Free energy of the Blume–Capel model on the honeycomb lattice

The infinite honeycomb lattice has sites A and B in each cell (x,y). The bonds are A–B, A–B(−1,0), A–B(0,−1) and their translates, where a bare letter means cell 0. Each site has a spin σ = +1, 0 or −1. The Boltzmann weight has a factor (4/3)^(σᵢσⱼ) for each bond and 5^(σᵢ²) for each site. Z sums these weights on a box of N sites with free boundaries. Bound p = lim (ln Z)/N, which is −βf per site.

Bounds are rounded outwards (lower ones down, upper ones up). Gaps and percentages come from the printed numbers, unless stated otherwise.

Give the states +, 0, − independent probabilities (5/11, 1/11, 5/11) on every site. By Gibbs–Bogoliubov, p is at least any state's entropy plus its mean log weight, here 0.93477 + (10/11) ln 5, so p ≥ 2.3978.

Order the sites by y, then x, then letter, and write the weight as a product of one factor W per site, which depends on that site and on a few earlier ones, its shield. Summing over the last site turns its W into a number R(shield), and so on backwards, so each site multiplies Z by between min R and max R. Moving a positive factor from some sites in one W to their translates in another leaves p unchanged, and can make R more even. Each site is numbered 0, and its shield 1, 2, … is the first k of its list, but always includes those before the semicolon, with which it interacts.
A: B(−1,0), B(0,−1); B(1,−1), B(2,−1), B(3,−1), B(−2,0), B(4,−1)
B: A; B(1,−1), B(−1,0), B(2,−1), B(3,−1), B(−2,0), B(4,−1)
Shield states are listed up to reversing all spins.

With nothing moved, only the sites that interact with site 0 matter.
A: W = (4/3)^(σ₀σ₁ + σ₀σ₂) · 5^(σ₀²), so R(++) = 80/9 + 1 + 45/16 = 1829/144, R(+0) = R(0+) = 20/3 + 1 + 15/4 = 137/12, R(+−) = R(00) = 2×5 + 1 = 11.
B: W = (4/3)^(σ₀σ₁) · 5^(σ₀²), so R(+) = 20/3 + 1 + 15/4 = 137/12, R(0) = 2×5 + 1 = 11.
Hence 11 × 11 ≤ e^(2p) ≤ 1829/144 × 137/12, and 2.397 ≤ p ≤ 2.489.

At k = 1, move factors from 1 of B to 0 of A.
A: W = (4/3)^(σ₀σ₁ + σ₀σ₂) · 5^(σ₀²) · (22/21)^(σ₀²), so R(++) = 9.31 + 1 + 2.95 = 13.26, R(+0) = R(0+) = 6.98 + 1 + 3.93 = 11.91, R(+−) = R(00) = 2×5.24 + 1 = 11.48.
B: W = (4/3)^(σ₀σ₁) · 5^(σ₀²) · (21/22)^(σ₁²), so R(+) = 70/11 + 21/22 + 315/88 = 959/88, R(0) = 2×5 + 1 = 11.
Hence, rounding outwards, 11.47 × 959/88 ≤ e^(2p) ≤ 13.26 × 11, and 2.414 ≤ p ≤ 2.492.

At k = 2, move factors from 1 of A to 0 of B; 2 of A to 0 of B; 1 of B to 0 of A and 1,2 of A to 0,2 of B.
A: W = (4/3)^(σ₀σ₁ + σ₀σ₂) · 5^(σ₀²) · (27/28)^(σ₁² + σ₂²) · (46/45)^(σ₀²) · (27/29)^(σ₁σ₂), so R(++) = 7.866 + 0.866 + 2.489 ≈ 11.22, R(+0) = R(0+) = 6.57 + 0.96 + 3.70 = 11.23, R(+−) = 2×5.105 + 0.999 ≈ 11.21, R(00) = 2×5.11 + 1 = 11.22.
B: W = (4/3)^(σ₀σ₁) · 5^(σ₀²) · (28/27)^(2σ₀²) · (45/46)^(σ₁²) · (29/27)^(σ₀σ₂), so R(++) = 7.53 + 0.98 + 3.67 = 12.18, R(+0) = 7.01 + 0.98 + 3.95 = 11.94, R(+−) = 6.53 + 0.98 + 4.24 = 11.75, R(0+) = 5.776 + 1 + 5.006 ≈ 11.78, R(00) = 2×5.377 + 1 ≈ 11.75.
Hence, rounding outwards, 11.20 × 11.74 ≤ e^(2p) ≤ 11.24 × 12.19, and 2.439 ≤ p ≤ 2.461.

At k = 3, move factors from 1 of A to 0 of B; 2 of A to 0 of B; 1 of B to 0 of A; 1,2 of A to 0,2 of B and 1,2 of B to 0,3 of A.
A: W = (4/3)^(σ₀σ₁ + σ₀σ₂) · 5^(σ₀²) · (30/31)^(σ₁²) · (28/29)^(σ₂²) · (28/27)^(σ₀²) · (27/29)^(σ₁σ₂) · (53/52)^(σ₀σ₃), so R(+++) = 8.17 + 0.87 + 2.49 = 11.53, R(++0) = 11.43, R(++−) = 7.868 + 0.870 + 2.586 ≈ 11.32, R(+0+) = 11.48, R(+00) = 11.42, R(+0−) = 11.37, R(+−+) = R(+−−) = 11.41, R(+−0) = 11.41, R(0++) = 11.45, R(0+0) = 11.40, R(0+−) = 11.34, R(00+) = 11.37, R(000) = 11.37.
B: W = (4/3)^(σ₀σ₁) · 5^(σ₀²) · (31/30)^(σ₀²) · (29/28)^(σ₀²) · (27/28)^(σ₁²) · (29/27)^(σ₀σ₂) · (52/53)^(σ₁σ₂), so R(+++) = R(++0) = R(++−) = 7.250 + 0.946 + 3.535 ≈ 11.73, R(+0+) = R(+00) = R(+0−) = 6.88 + 0.96 + 3.87 = 11.71, R(+−+) = R(+−0) = R(+−−) = 6.53 + 0.98 + 4.24 = 11.75, R(0++) = R(0+0) = R(0+−) = 5.75 + 1 + 4.98 = 11.73, R(00+) = R(000) = 2×5.35 + 1 = 11.70.
Hence, rounding outwards, 11.32 × 11.70 ≤ e^(2p) ≤ 11.54 × 11.75, and 2.443 ≤ p ≤ 2.455.

Next, arbitrary moved factors are optimized for each side separately, the lower one by a local search. The upper bound is then the Markov entropy decomposition, which replaces the entropy per site by that of a site given its shield. Gaps are relative to Δ = p − 2.1716, the gain over uniformly random states, which is 0.278 at the midpoint of the best bounds.
k | shield states | p ≥ | p ≤ | gap/Δ | time
1 | 7 | 2.414 | 2.482 | 24% | 0.1 s
2 | 10 | 2.440 | 2.458 | 6.5% | 0.2 s
3 | 28 | 2.4469 | 2.4514 | 1.6% | 0.1 s
4 | 82 | 2.44898 | 2.44933 | 0.13% | 0.2 s
5 | 244 | 2.44901 | 2.44931 | 0.11% | 0.3 s
6 | 730 | 2.449143 | 2.449169 | 0.0094% | 1 s
7 | 2,188 | 2.449146 | 2.449167 | 0.0076% | 12 s

Adding B(2,−1) for A and B(2,−1) for B at k = 4 divides the gap by 13, while adding B(3,−1) for A and B(3,−1) for B at k = 5 removes 14% of it. The Bethe approximation, 2.44901, lies 0.049% of Δ below the best lower bound. At k = 5, the upper bound is 2.489 with nothing moved, 2.4811 with one-site factors, 2.44933 with pairs and 2.44931 with triples, as with all factors. Leaving one site that doesn't interact with site 0 out of a k = 5 shield raises the unrounded upper bound by these shares of Δ: for A, B(1,−1) 2.4%, B(2,−1) 0.13%, B(3,−1) under 0.001%; for B, B(1,−1) 11%, B(−1,0) 0.73%, B(2,−1) 0.73%, B(3,−1) 0.0072%.

The local distribution that attains the k = 7 upper bound has, uncertified, ⟨σᵢσⱼ⟩ = 0.238 and ⟨σᵢ²⟩ = 0.918, against 0 and 0.909 in the product state. With the weight 5^(σᵢ²) changed to w^(σᵢ²), w = 500/101 gives p ≤ 2.440036 and w = 101/20 gives p ≤ 2.458305. As p is convex in ln w, with slope ⟨σᵢ²⟩, chords to p ≥ 2.449146 prove 0.9155 ≤ ⟨σᵢ²⟩ ≤ 0.9205, averaged over sites.